Is the CCSD density matrix that of any state? Isocyanoacetylene (HCCNC) with C3–N at 1.7 Å, (8e, 8o)

The model geometry is linear, with these bond lengths in Å: C1–C2 1.21; C2–N 1.31; C3–N 1.18; C1–H 1.07. From there C3–N is set to 1.7 Å, the pieces moving rigidly. H is the Coulomb Hamiltonian of 8 electrons in the 8 natural orbitals of a ¹A₁ CASSCF/def2-SVP solution, with 9 inner orbitals (7 a₁, 1 b₁, 1 b₂) kept full. This finite model is defined by its integrals in double precision, and its lower bounds say nothing about the continuum.

Orbitals (C2v labels; main atomic weights):
1 (a₁): σ(C2–N); N 2s 35%, C2 2p 31%, N 2p 20%
2 (a₁): σ(C3–N); N 2p 35%, C3 2p 33%, N 2s 27%
3 (b₁), 4 (b₂): π(C3–N); N 2p 62%, C3 2p 32%
5 (b₁), 6 (b₂): π*(C3–N); C3 2p 65%, N 2p 31%
7 (a₁): σ*(C3–N); C3 2p 61%, N 2s 19%
8 (a₁): σ*(C2–N); C2 2s 30%, N 2p 29%, C2 2p 24%

The determinant Φ with occupations |22220000⟩ lies at −168.1101 hartree. E is H's lowest singlet eigenvalue, in millihartree (mEh) from there, and −E will be called the correlation energy. Which positivity conditions do the CCSD moments break, and does that take the CCSD energy below E?

Energy bounds are rounded outwards (lower ones down, upper ones up), and the Hartree–Fock, MP2, CCSD and CCSD(T) energies towards E. The bounds' gaps, and the percentages that follow, come from the printed numbers.

⟨H⟩ is linear in the one- and two-electron density matrices (the moments), so its minimum under conditions that every state obeys is a lower bound, here certified in interval arithmetic. The minimizing moments are called the optimum. With annihilators a, occupations n = a†a and their total N, ⟨B†B⟩ ≥ 0 for any linear combination B of monomials aa (D), a†a† (Q) or a†a (G). For aaa (T1) or a†aa (T2), the three-electron terms cancel in ⟨B†B + BB†⟩ ≥ 0. The moments are spin-invariant, and obey the sum rules ⟨X(N − 8)⟩ = ⟨XS_z⟩ = 0 for X = 1 or a†a.

Full CI (492 ¹A₁ functions) gives a state Ψ with the leading weights |22220000⟩ 0.835, |22022000⟩ 0.034, |22200200⟩ 0.034, |22111100⟩ 0.034, |21121010⟩ 0.014, |21210110⟩ 0.014. Ψ proves E ≤ −211.32 and is numerically exact, so a lower bound's gap to that is its own slack. MP2, CCSD (iterated from the CISD amplitudes) and CCSD(T) are floating-point values for the same H, on the restricted Hartree–Fock solution that Φ relaxes to. Its HOMO–LUMO gap is 0.49 hartree. In mEh from Φ, it lies at −0.99, MP2 at −237.07, CCSD at −198.78 and CCSD(T) at −206.91.

The CCSD moments are symmetrized matrix elements between its left (Λ) and right states. They obey the sum rules and give its energy, but since the two states differ, squares need not be positive. Like the optima, they are uncertified. In this selection, n with no arrow counts both spins, and S is an orbital's spin.
rounded mean of | Ψ | CCSD | DQG+T1+T2 | DQG
n₁ | 1.986 | 1.986 | 1.985 | 1.980
n₂ | 1.943 | 1.952 | 1.941 | 1.935
n₃, n₄ | 1.856 | 1.879 | 1.849 | 1.833
n₅, n₆ | 0.143 | 0.120 | 0.151 | 0.167
n₇ | 0.058 | 0.049 | 0.060 | 0.066
n₈ | 0.014 | 0.014 | 0.015 | 0.020
a†₅↑a†₅↓a₃↓a₃↑ | −0.189 | −0.183 | −0.192 | −0.202
a†₇↑a†₇↓a₂↓a₂↑ | −0.086 | −0.084 | −0.089 | −0.100
a†₈↑a†₈↓a₁↓a₁↑ | −0.056 | −0.056 | −0.057 | −0.076
S₃·S₅ | −0.025 | −0.016 | −0.023 | −0.026
S₃·S₄ | −0.020 | −0.021 | −0.022 | −0.032

An eigenvalue is the least value of a condition's mean square over B with coefficients of norm 1. For the CCSD moments:
condition | eigenvalue | its operator B
D | −0.0014 | 0.70 a₆↓a₅↑ − 0.70 a₆↑a₅↓ + 0.13 a₄↓a₃↑ − 0.13 a₄↑a₃↓ + …
Q | −0.0014 | 0.70 a†₃↑a†₄↓ − 0.70 a†₃↓a†₄↑ + 0.13 a†₅↑a†₆↓ − 0.13 a†₅↓a†₆↑ + …
G | −0.0011 | 0.70 a†₃↑a₅↓ − 0.70 a†₄↑a₆↓ + …
T1 | above −10⁻⁵ | –
T2 | −0.0024 | 0.49 n₅↑a₃↑ + 0.40 n₅↓a₃↑ + 0.28 a†₆↑a₅↑a₄↑ − 0.27 a†₃↓a₅↓a₅↑ + 0.24 a†₇↑a₅↑a₂↑ + …

CCSD violates D, for example on orbitals 3, 4 [π(C3–N)] and 5, 6 [π*(C3–N)]. Take B₁ = a₄↓a₃↑, B₂ = a₄↑a₃↓ and B₃ = a₆↓a₅↑.
rounded mean of | Ψ | CCSD
B₁†B₁ = n₃↑n₄↓ | 0.8791 | 0.8937
B₂†B₂ = n₃↓n₄↑ | 0.8791 | 0.8937
B₃†B₃ = n₅↑n₆↓ | 0.0231 | 0.0145
B₁†B₂ = a†₃↑a†₄↓a₄↑a₃↓ | −0.0133 | −0.0138
B₁†B₃ = a†₃↑a†₄↓a₆↓a₅↑ | −0.1101 | −0.0978
B₂†B₃ = a†₃↓a†₄↑a₆↓a₅↑ | 0.0608 | 0.0664
For B = 2B₁ − B₂ + 16B₃, the last column gives ⟨B†B⟩ = 4×0.8937 + 0.8937 + 256×0.0145 + 4×0.0138 − 64×0.0978 − 32×0.0664 = −0.1483, against 1.3703 in Ψ.

CCSD violates Q, for example on orbitals 3, 4 [π(C3–N)] and 5, 6 [π*(C3–N)]. Take B₁ = a†₅↑a†₆↓, B₂ = a†₅↓a†₆↑ and B₃ = a†₃↑a†₄↓.
rounded mean of | Ψ | CCSD
B₁†B₁ = (1−n₅↑)(1−n₆↓) = 1 − n₅↑ − n₆↓ + n₅↑n₆↓ | 0.8796 | 0.8942
B₂†B₂ = (1−n₅↓)(1−n₆↑) = 1 − n₅↓ − n₆↑ + n₅↓n₆↑ | 0.8796 | 0.8942
B₃†B₃ = (1−n₃↑)(1−n₄↓) = 1 − n₃↑ − n₄↓ + n₃↑n₄↓ | 0.0231 | 0.0145
B₁†B₂ = a₆↓a₅↑a†₅↓a†₆↑ = a†₅↓a†₆↑a₆↓a₅↑ | −0.0133 | −0.0138
B₁†B₃ = a₆↓a₅↑a†₃↑a†₄↓ = a†₃↑a†₄↓a₆↓a₅↑ | −0.1101 | −0.0978
B₂†B₃ = a₆↑a₅↓a†₃↑a†₄↓ = a†₃↑a†₄↓a₆↑a₅↓ | 0.0608 | 0.0664
For B = 2B₁ − B₂ + 16B₃, the last column gives ⟨B†B⟩ = 4×0.8942 + 0.8942 + 256×0.0145 + 4×0.0138 − 64×0.0978 − 32×0.0664 = −0.1458, against 1.3728 in Ψ.

CCSD violates G, for example on orbitals 3, 4 [π(C3–N)] and 5, 6 [π*(C3–N)]. Take B₁ = a†₅↑a₄↓ and B₂ = a†₃↑a₆↓.
rounded mean of | Ψ | CCSD
B₁†B₁ = n₄↓(1−n₅↑) = n₄↓ − n₄↓n₅↑ | 0.8759 | 0.8897
B₂†B₂ = (1−n₃↑)n₆↓ = n₆↓ − n₃↑n₆↓ | 0.0196 | 0.0102
B₁†B₂ = a†₄↓a₅↑a†₃↑a₆↓ = −a†₃↑a†₄↓a₆↓a₅↑ | 0.1101 | 0.0978
In the last column the cross term's size exceeds the Cauchy–Schwarz limit √(0.8897×0.0102) = 0.0953. For B = B₁ − 8B₂, ⟨B†B⟩ = 0.8897 + 64×0.0102 − 16×0.0978 = −0.0223, against 0.3687 in Ψ.

The lower bounds L are:
conditions | L | gap over −E | seconds
DQ | −1446.62 | 585% | 0.09
DQG | −234.24 | 11% | 0.2
DQG+T1 | −224.05 | 6.0% | 0.4
DQG+T1+T2 | −214.45 | 1.5% | 1.9
Each comes with an identity ⟨H⟩ − L = a sum of squares, which holds for any moments that obey the sum rules. Split by condition, the certificates found give, in mEh:
certificate | moments | D | Q | G | T1 | T2 | rounding | ⟨H⟩ − L
DQ | Ψ | 543.19 | 692.11 | – | – | – | 0.00 | 1235.30
DQ | CCSD | 551.98 | 695.86 | – | – | – | 0.00 | 1247.84
DQG | Ψ | 2.08 | 2.93 | 17.91 | – | – | 0.00 | 22.92
DQG | CCSD | 1.85 | 3.32 | 30.30 | – | – | −0.01 | 35.46
DQG+T1 | Ψ | 0.31 | 0.68 | 7.36 | 4.35 | – | 0.03 | 12.73
DQG+T1 | CCSD | 0.13 | 0.65 | 20.79 | 3.70 | – | 0.00 | 25.27
DQG+T1+T2 | Ψ | 0.00 | 0.01 | 0.76 | 0.00 | 2.34 | 0.02 | 3.13
DQG+T1+T2 | CCSD | 0.00 | 0.02 | 4.63 | 0.00 | 11.02 | 0.00 | 15.67

CCSD is at least 12.54 mEh above E (about 5.9% of −E), although no state has its moments. CCSD(T) is at least 4.41 mEh above E (about 2.1% of −E). DQG already shows that MP2 is below E, and DQG+T1+T2 puts it at least 22.62 mEh below (about 11% of −E).